Bounding an observable with 2-RDM conditions: one C=C bond and one C–H σ bond of the molecule C=CCCC with its C1–C2 bond stretched to 1.50 Å

The molecule C₅H₁₀ (SMILES C=CCCC, with its heavy atoms numbered from the left), with its C1–C2 bond stretched from 1.32 to 1.50 Å. Bond lengths in Å: C1–H7 1.08. We keep 6 electrons in 6 atom-centred combinations of RHF/6-31G* orbitals, and freeze the other 34. They are 1 = sp(C1→H7), 2 = s(H7), 3 = sp(C1→C2), 4 = sp(C2→C1), 5 = p(C1), 6 = p(C2).

H = Σ h_pq E_pq + ½ Σ (pq|rs)(E_pq E_rs − δ_qr E_ps), where E_pq = a_p†a_q + b_p†b_q, and a and b annihilate up and down electrons. Our bounds are for this finite model, defined by these rounded integrals, with h_pq = h_qp, (pq|rs) = (qp|rs) = (rs|pq) and all others zero. Repulsion integrals under 3 were replaced by their mean field. All energies are in millihartree.
h11 = −2766, h22 = −2052, h33 = −2821, h44 = −2487, h55 = −2501, h66 = −2084, h12 = −413, h13 = −138, h14 = −23, h23 = −64, h24 = −46, h34 = −480, h35 = 1, h56 = −68
(11|11) = 818, (11|22) = 506, (11|33) = 632, (11|44) = 370, (11|55) = 591, (11|66) = 295, (22|22) = 817, (22|33) = 366, (22|44) = 253, (22|55) = 370, (22|66) = 218, (33|33) = 803, (33|44) = 511, (33|55) = 589, (33|66) = 379, (44|44) = 820, (44|55) = 377, (44|66) = 607, (55|55) = 577, (55|66) = 310, (66|66) = 599
(12|12) = 14, (13|13) = 58, (14|14) = 6, (15|15) = 64, (23|23) = 8, (25|25) = 5, (34|34) = 14, (35|35) = 67, (36|36) = 3, (45|45) = 3, (46|46) = 72, (56|56) = 6
(11|12) = 6, (11|13) = 20, (11|14) = 24, (11|23) = 5, (11|24) = −3, (11|34) = −12, (11|56) = −21, (22|12) = 22, (22|13) = 15, (22|14) = 16, (22|23) = −30, (22|24) = −4, (22|34) = −5, (22|56) = −7, (33|12) = −23, (33|13) = 15, (33|23) = 30, (33|24) = −3, (33|34) = 16, (33|56) = −9, (44|12) = −9, (44|13) = 12, (44|14) = −30, (44|23) = 20, (44|24) = −7, (44|34) = 15, (44|56) = −10, (55|12) = −10, (55|13) = 7, (55|14) = 10, (55|23) = 15, (55|56) = −13, (66|12) = −5, (66|13) = 11, (66|14) = −21, (66|23) = 13, (66|24) = −5, (66|56) = −15
(12|13) = 5, (12|23) = −4, (13|14) = −5, (13|23) = −7, (13|34) = 4, (14|34) = −3, (15|16) = −7, (15|25) = 4, (15|35) = 32, (15|45) = 4, (15|46) = 7, (16|35) = −4, (16|46) = −5, (25|35) = 4, (34|56) = 6, (35|36) = 6, (35|45) = 4, (35|46) = 21, (36|45) = 3, (36|46) = 4, (45|46) = 6

We want two-sided bounds on A = s5, the probability that p(C1) is singly occupied, in the lowest singlet. Which conditions matter for it? The variational 2-RDM (two-electron reduced density matrix) lower bound, or bootstrap, is a semidefinite program. Its unknowns are the one- and two-body moments (expectation values), and it minimizes ⟨H⟩ under conditions that the true state meets. The moments that it finds, the minimizer, need not be those of any state. They can be taken real, and averaged over spin rotations. We start with the sum rules ⟨N⟩ = 6, ⟨E_pq N⟩ = 6⟨E_pq⟩ and ⟨S²⟩ = 0, and with ⟨O†O⟩ ≥ 0 for every O that removes two electrons (the P condition), adds two (Q) or moves one (G). To bound A, we minimize ⟨A⟩ or ⟨−A⟩ instead, with the ceiling ⟨H⟩ ≤ −10208.58, which is just above the energy of the trial state. At each step we try further conditions, going on to larger ones, up to a limit, if none gains much. We shortlist them by their results, and from that list keep the cheapest that narrows the range at least nine tenths as much as the best. Tables also give the gain in the energy bound.

For orbital 1, say, α1 = a1†a1, β1 = b1†b1, α1′ = 1 − α1, n1 = E11, q1 = n1 − 1, S1 is its spin, and s1 projects on single occupation. A configuration lists the number of electrons in each orbital. We compare with a trial state, here the lowest singlet eigenvector, at −10208.583. Its main configurations, with their weights rounded down, are 111111 23.4%, 201111 10.5%, 112011 8.7%, 110211 8.1%, 021111 6.3%, 111120 5.4%. Numbers are computed in floating point unless they are called proved. Proved bounds are rounded outwards. Unproved energies and gains can be off by 1 in their last digit, as we round them so that they add up. Working uses the printed numbers, an expectation value given without working uses the unrounded moments, and a 0 may be a small number rounded.

The trial state has ⟨A⟩ = 0.6973. Adding λA to H, made Hermitian, would change its energy by λ⟨A⟩ − ½χλ² to second order, with χ = 0.766 per hartree. So actual states with a small extra energy g can shift ⟨A⟩ by about √(2χg). P, Q and G bound the energy by −10214.109, which is g = 5.529 below the ceiling, and that suggests a range of ±0.0920. Diagonalizing H + λA for all λ shows that actual singlet states within that g shift it by −0.0956 and +0.0875 at most.

Step 1. The range is 0.6031 to 0.7946, a width of 0.1915. We always look at the end that is further from the trial state's value. Here that is the upper end, the minimizer of ⟨−A⟩. We show a few of the moments, rounded, in units of 10⁻⁴. We mostly pick ones that differ a lot from the trial state's, or that A or a test below depends on.
moment | meaning | trial state | minimizer
s5 | p(C1) singly occupied | 6973 | 7946
s6 | p(C2) singly occupied | 6973 | 7947
S1·S2 | spin correlation of sp(C1→H7) and s(H7) | −4325 | −4407
S1·S5 | spin correlation of sp(C1→H7) and p(C1) | 185 | 330
S5·S6 | spin correlation of p(C1) and p(C2) | −5188 | −5930
E65² | a pair from p(C1) to p(C2) | 2803 | 1962
E43E65 | electrons from sp(C1→C2) to sp(C2→C1) and from p(C1) to p(C2) | 7698 | 6744
Against the trial state, the minimizer changes the terms of H that move no electrons by −29.19. Among the others, it saves most on moving two electrons from sp(C1→C2) and p(C1) to sp(C2→C1) and p(C2) (−0.84), then a pair from p(C1) to p(C2) (−0.50), then a pair from sp(C1→H7) to sp(C1→C2) (−0.49).

To find the numbered tests, we scan thousands of simple inequalities at the minimizer, and pick a few that it breaks, favouring short ones with a large estimated gain. For contrast, we sometimes add one that it meets.

Erdahl's T2 condition is ⟨O†O + OO†⟩ ≥ 0 for any sum O of products of a creator followed by two annihilators. The three-body terms cancel.
(1) This tests the amplitude for moving two electrons from s(H7) and p(C1) to sp(C1→H7) and p(C2) with the T2 operators u = E51a2, v = E52a1 and w = E62a2, writing (u,v) for ⟨u†v + vu†⟩.
(u,u) = ⟨½ + ½ q1q2 − ½ q1q5 − ½ q2q5 − 2 S1·S5⟩ = 5000 + ½(−4116) − ½(−72) − ½(71) − 2(330) = 2282.5
(v,v) = ⟨½ + ½ q1q2 − ½ q1q5 − ½ q2q5 − 2 S2·S5⟩ = 5000 + ½(−4116) − ½(−72) − ½(71) − 2(−337) = 3616.5
(w,w) = ⟨½ − ½ s2 − ½ q2q6⟩ = 5000 − ½(5882) − ½(−70) = 2094
(u,v) = ⟨−¼ − ¼ q1q2 + ¼ q1q5 + ¼ q2q5 − S1·S2 + S1·S5 + S2·S5⟩ = −2500 − ¼(−4116) + ¼(−72) + ¼(71) − (−4407) + 330 + (−337) ≈ 2929
(u,w) = ⟨½ E62E15⟩ = ½(−3778) = −1889
(v,w) = ⟨−½ E12E65 − ½ E62E15⟩ = −½(8100) − ½(−3778) = −2161
For O = 7u − 5v + w, (O,O) = 49(2282.5) + 25(3616.5) + 2094 − 70(2929) + 14(−1889) − 10(−2161) = −5517, which is impossible. The trial state gives 1678.

T1 is like T2, but for products of three annihilators. Braces limit O to some orbitals. Three sets in braces give the orbitals for each of O's three factors. Doublet or quartet limits O to that spin. We can ask that a few orbitals have a positive reduced density matrix, with only the electron numbers and spins that the other orbitals can complete. Its higher moments are new unknowns, shared with any other condition on those orbitals. A triangle inequality says that the probabilities of an occupation pattern on three spin orbitals and of its opposite have a nonnegative sum. The Brillouin conditions are ⟨[H, E_pq]⟩ = 0, which holds in any eigenstate.
A condition's cost is its number of Lagrange multipliers: one for an equation or inequality, and r(r + 1)/2 for each spin block with r rows, which makes 2034 for P, Q and G.
To search for good orbitals for a type of condition, we estimate the gains of many choices for the end that we look at, solve with up to three of the most promising, and list the best for that end. Other candidates may just take the orbitals of a numbered test. In all we solve with 16 conditions, and list 8.
condition | cost | energy gain | least ⟨A⟩ | greatest ⟨A⟩ | width
(1) with any coefficients | 6 | 0.226 | 0.6042 | 0.7909 | 0.1867
Brillouin conditions | 15 | 0.000 | 0.6034 | 0.7944 | 0.1910
T2 on {5,6}†{2}{1,2} | 24 | 0.311 | 0.6058 | 0.7899 | 0.1841
T1 on {1,2,5} | 37 | 0.361 | 0.6083 | 0.7902 | 0.1819
quartet T2 on {1,2,6} | 45 | 0.603 | 0.6101 | 0.7892 | 0.1791
T1 on {1,5}{1,5}{1,2,6} | 58 | 0.736 | 0.6093 | 0.7859 | 0.1766
density matrix of {1,2,5} | 105 | 0.846 | 0.6114 | 0.7854 | 0.1740
all triangle inequalities | 440 | 0.094 | 0.6050 | 0.7944 | 0.1894
The Brillouin conditions close 0% of the energy gap, and under 1% of the range. We keep the density matrix of {1,2,5}.

Step 2. We look at the upper end, the minimizer of ⟨−A⟩.
moment | meaning | trial state | minimizer
s5 | p(C1) singly occupied | 6973 | 7854
s6 | p(C2) singly occupied | 6973 | 7858
q3q5 | excess electrons in sp(C1→C2) times excess electrons in p(C1) | −676 | −494
S3·S4 | spin correlation of sp(C1→C2) and sp(C2→C1) | −4220 | −4356
E43E65 | electrons from sp(C1→C2) to sp(C2→C1) and from p(C1) to p(C2) | 7698 | 6836

(2) This tests the amplitude for moving two electrons from sp(C1→C2) and sp(C2→C1) to p(C1) and p(C2) with the T1 operators u = a3a4b6, v = a5a6b6 and w = b3a4a6.
(u,u) = ⟨α3α4β6 + α3′α4′β6′⟩ = ⟨¼ + ¼ q3q4 + ¼ q3q6 + ¼ q4q6 + ⅓ S3·S4 − ⅓ S3·S6 − ⅓ S4·S6⟩ = 14
(v,v) = ⟨α5α6β6 + α5′α6′β6′⟩ = ⟨½ − ½ s6 + ½ q5q6⟩ = 0
(w,w) = ⟨β3α4α6 + β3′α4′α6′⟩ = ⟨¼ + ¼ q3q4 + ¼ q3q6 + ¼ q4q6 − ⅓ S3·S4 − ⅓ S3·S6 + ⅓ S4·S6⟩ = 3135
(u,v) = ⟨a5†a6†a4a3⟩ = ⟨⅙ E53E64 − ⅙ E63E54⟩ = −9
(u,w) = ⟨−a3†b6†b3a6⟩ = ⟨⅔ S3·S6⟩ = −231
(v,w) = ⟨a5†b6†b3a4⟩ = ⟨⅙ E53E64 + ⅓ E63E54⟩ = 75
For O = 18u + 13v + w, (O,O) = 324(14) + 169(0) + 3135 + 468(−9) + 36(−231) + 26(75) = −2907, which is impossible. The trial state gives 2072.

(3) This tests the amplitude for moving two electrons from sp(C2→C1) and p(C1) to sp(C1→C2) and p(C2) with the T2 operators u = b3†a5b5, v = b4†a5b6 and w = a4†a5a6.
(u,u) = ⟨β3′α5β5 + β3α5′β5′⟩ = ⟨½ − ½ s5 − ½ q3q5⟩ = 1320
(v,v) = ⟨β4′α5β6 + β4α5′β6′⟩ = ⟨¼ − ¼ q4q5 − ¼ q4q6 + ¼ q5q6 + ⅓ S4·S5 − ⅓ S4·S6 − ⅓ S5·S6⟩ = 3689
(w,w) = ⟨α4′α5α6 + α4α5′α6′⟩ = ⟨¼ − ¼ q4q5 − ¼ q4q6 + ¼ q5q6 − ⅓ S4·S5 − ⅓ S4·S6 + ⅓ S5·S6⟩ = 23
(u,v) = ⟨−b3†b6†b5b4⟩ = ⟨−⅙ E34E65 + ⅙ E64E35⟩ = −2220
(u,w) = ⟨a6†b3†b5a4⟩ = ⟨⅙ E34E65 + ⅓ E64E35⟩ = 123
(v,w) = ⟨a4†b6†b4a6⟩ = ⟨−⅔ S4·S6⟩ = −217
For O = 5u + 3v + w, (O,O) = 25(1320) + 9(3689) + 23 + 30(−2220) + 10(123) + 6(−217) = −448, which is impossible. The trial state gives 2500.

The stability condition is ⟨[O†, [H, O]]⟩ ≥ 0 for every combination O of the E_pq, which keeps N and S and so can't lower the energy.
We solve with 16 conditions, and list 10.
condition | cost | energy gain | least ⟨A⟩ | greatest ⟨A⟩ | width
(2) alone | 1 | 0.040 | 0.6114 | 0.7837 | 0.1723
(3) with any coefficients | 6 | 0.000 | 0.6114 | 0.7831 | 0.1717
Brillouin conditions | 15 | 0.044 | 0.6124 | 0.7850 | 0.1726
T2 on {3,4}†{5}{5,6} | 24 | 0.026 | 0.6114 | 0.7822 | 0.1708
quartet T1 on {1,2,4,5,6} | 55 | 0.372 | 0.6161 | 0.7834 | 0.1673
T2 on {2,3,4}†{5,6}{5,6} | 84 | 0.274 | 0.6125 | 0.7788 | 0.1663
T1 on {4,5,6}{4,5,6}{1,3,5,6} | 379 | 0.992 | 0.6207 | 0.7702 | 0.1495
all triangle inequalities | 440 | 0.054 | 0.6122 | 0.7853 | 0.1731
quartet T2 on {4,5,6}†{2,4,5,6}{3,4,5,6} | 465 | 0.683 | 0.6166 | 0.7751 | 0.1585
stability condition | 666 | 0.000 | 0.6114 | 0.7854 | 0.1740
We keep T1 on {4,5,6}{4,5,6}{1,3,5,6}.

Step 3. We look at the lower end, the minimizer of ⟨A⟩.
moment | meaning | trial state | minimizer
s5 | p(C1) singly occupied | 6973 | 6207
s6 | p(C2) singly occupied | 6973 | 6208
q5q6 | excess electrons in p(C1) times excess electrons in p(C2) | −3016 | −3775
S5·S6 | spin correlation of p(C1) and p(C2) | −5188 | −4621
E65 | an electron from p(C1) to p(C2) | 8982 | 9442

T2′ extends T2 by letting each of its two squares add its own single annihilators, on any of the same orbitals, to O.
We solve with 26 conditions, and list 10. From a long list like this one we also drop some at random, but never the best of all for that end.
condition | cost | energy gain | least ⟨A⟩ | greatest ⟨A⟩ | width
Brillouin conditions | 15 | 0.034 | 0.6213 | 0.7696 | 0.1483
T2′ on {1,2} | 81 | 0.000 | 0.6207 | 0.7702 | 0.1495
density matrix of {1,2,3} | 105 | 0.320 | 0.6244 | 0.7679 | 0.1435
quartet T2 on {1,2,3,4} | 300 | 0.263 | 0.6250 | 0.7686 | 0.1436
all triangle inequalities | 440 | 0.000 | 0.6207 | 0.7702 | 0.1495
T2′ on {1,2,3} | 606 | 0.129 | 0.6225 | 0.7696 | 0.1471
stability condition | 666 | 0.000 | 0.6207 | 0.7702 | 0.1495
T1 on {1,2,3,4,5} | 875 | 0.986 | 0.6321 | 0.7594 | 0.1273
T1 on {1,4,5}{2,3,4}{1,2,3,5,6} | 1602 | 1.881 | 0.6444 | 0.7491 | 0.1047
T2 on {1,2,3,4,5,6}†{1,2,3}{1,2,3} | 1656 | 0.465 | 0.6263 | 0.7659 | 0.1396
We keep T1 on {1,4,5}{2,3,4}{1,2,3,5,6}.

Step 4. We look at the lower end, the minimizer of ⟨A⟩.
moment | meaning | trial state | minimizer
s5 | p(C1) singly occupied | 6973 | 6444
s6 | p(C2) singly occupied | 6973 | 6446
S5·S6 | spin correlation of p(C1) and p(C2) | −5188 | −4797
E65 | an electron from p(C1) to p(C2) | 8982 | 9330
E64² | a pair from sp(C2→C1) to p(C2) | −123 | −188

We solve with 16 conditions, and list 10.
condition | cost | energy gain | least ⟨A⟩ | greatest ⟨A⟩ | width
Brillouin conditions | 15 | 0.004 | 0.6447 | 0.7489 | 0.1042
doublet T1 on {1,2,5,6} | 210 | 0.048 | 0.6448 | 0.7482 | 0.1034
density matrices of {1,2,3}, {1,2,4}, {1,2,6} and {3,4,6} | 420 | 0.029 | 0.6449 | 0.7487 | 0.1038
stability condition | 666 | 0.000 | 0.6444 | 0.7491 | 0.1047
T1 on {1,2,4,5,6} | 875 | 0.169 | 0.6465 | 0.7465 | 0.1000
density matrices of {1,2,3,5} and {1,4,5,6} | 1720 | 0.754 | 0.6552 | 0.7358 | 0.0806
quartet T2 on {1,2,5,6}†{1,3,4,5,6}{2,3,4,5,6} | 1830 | 0.362 | 0.6498 | 0.7438 | 0.0940
all of T1 | 2695 | 0.674 | 0.6560 | 0.7390 | 0.0830
T2′ on {1,2,5,6}†{1,2,5,6}{1,2,4,5,6} | 6491 | 0.189 | 0.6469 | 0.7461 | 0.0992
T2′ on {1,2,5,6}†{2,3,4,5,6}{1,2,3,4,5,6} | 13458 | 0.703 | 0.6550 | 0.7374 | 0.0824
We keep the density matrices of {1,2,3,5} and {1,4,5,6}.

Step 5. We look at the lower end, the minimizer of ⟨A⟩.
moment | meaning | trial state | minimizer
s5 | p(C1) singly occupied | 6973 | 6552
s6 | p(C2) singly occupied | 6973 | 6553
S5·S6 | spin correlation of p(C1) and p(C2) | −5188 | −4875
E31 | an electron from sp(C1→H7) to sp(C1→C2) | −58 | −41
E65 | an electron from p(C1) to p(C2) | 8982 | 9260

(4) An odd number of electrons in sp(C1→C2), sp(C2→C1) and p(C1) leaves a net spin. With Y = q3 + q4 + q5 and T = S3 + S4 + S5, Y + 2Tz is odd, so its square is at least 1, and averaging over rotations gives 3Y² + 4T² ≥ 3.
⟨Y²⟩ = ⟨3 − s3 − s4 − s5 + 2 q3q4 + 2 q3q5 + 2 q4q5⟩ = 30000 − 5667 − 5666 − 6552 + 2(−4317) + 2(−811) + 2(797) = 3453
⟨T²⟩ = ⟨¾ s3 + ¾ s4 + ¾ s5 + 2 S3·S4 + 2 S3·S5 + 2 S4·S5⟩ = ¾(5667) + ¾(5666) + ¾(6552) + 2(−4220) + 2(256) + 2(−283) ≈ 4920
⟨3Y² + 4T² − 3⟩ = 3(3453) + 4(4920) − 30000 = 39, so it holds. The trial state gives 67.

Three-positivity is ⟨O†O⟩ ≥ 0 for every O with terms of degree one and three, with the three-body moments as new unknowns.
We solve with 20 conditions, and list 10.
condition | cost | energy gain | least ⟨A⟩ | greatest ⟨A⟩ | width
Brillouin conditions | 15 | 0.006 | 0.6555 | 0.7356 | 0.0801
(4) for every choice of orbitals | 20 | 0.000 | 0.6552 | 0.7358 | 0.0806
T2′ on {1,2} | 81 | 0.000 | 0.6552 | 0.7358 | 0.0806
density matrix of {3,4,6} | 105 | 0.035 | 0.6560 | 0.7354 | 0.0794
stability condition | 666 | 0.000 | 0.6552 | 0.7358 | 0.0806
density matrix of {1,3,4,6} | 860 | 0.548 | 0.6691 | 0.7250 | 0.0559
three-positivity on {3,4,6} | 1094 | 0.015 | 0.6556 | 0.7357 | 0.0801
T1 on {1,2,4,6}{1,2,4,6}{2,3,4,5,6} | 1514 | 0.124 | 0.6578 | 0.7334 | 0.0756
quartet T2 on {1,3,4,5,6}†{1,4,6}{2,3,4,5,6} | 1830 | 0.170 | 0.6590 | 0.7328 | 0.0738
all of T1 | 2695 | 0.352 | 0.6632 | 0.7289 | 0.0657
We keep the density matrix of {1,3,4,6}.

For comparison, we add whole conditions to P, Q and G in place of ours.
condition | cost | energy gap | width | width with the Brillouin conditions too
all of T1 | 2695 | 1.133 | 0.0830 | 0.0826
all of T2′ | 30201 | 0.175 | 0.0330 | 0.0329

For the conditions that we kept, the Lagrange multipliers write A and −A as constants plus terms with nonnegative expectation values (sum-of-squares certificates, too long to print). Rounding them and the trial state, checking in exact arithmetic and rounding the result outwards proves 0.6691 ≤ ⟨A⟩ ≤ 0.7250.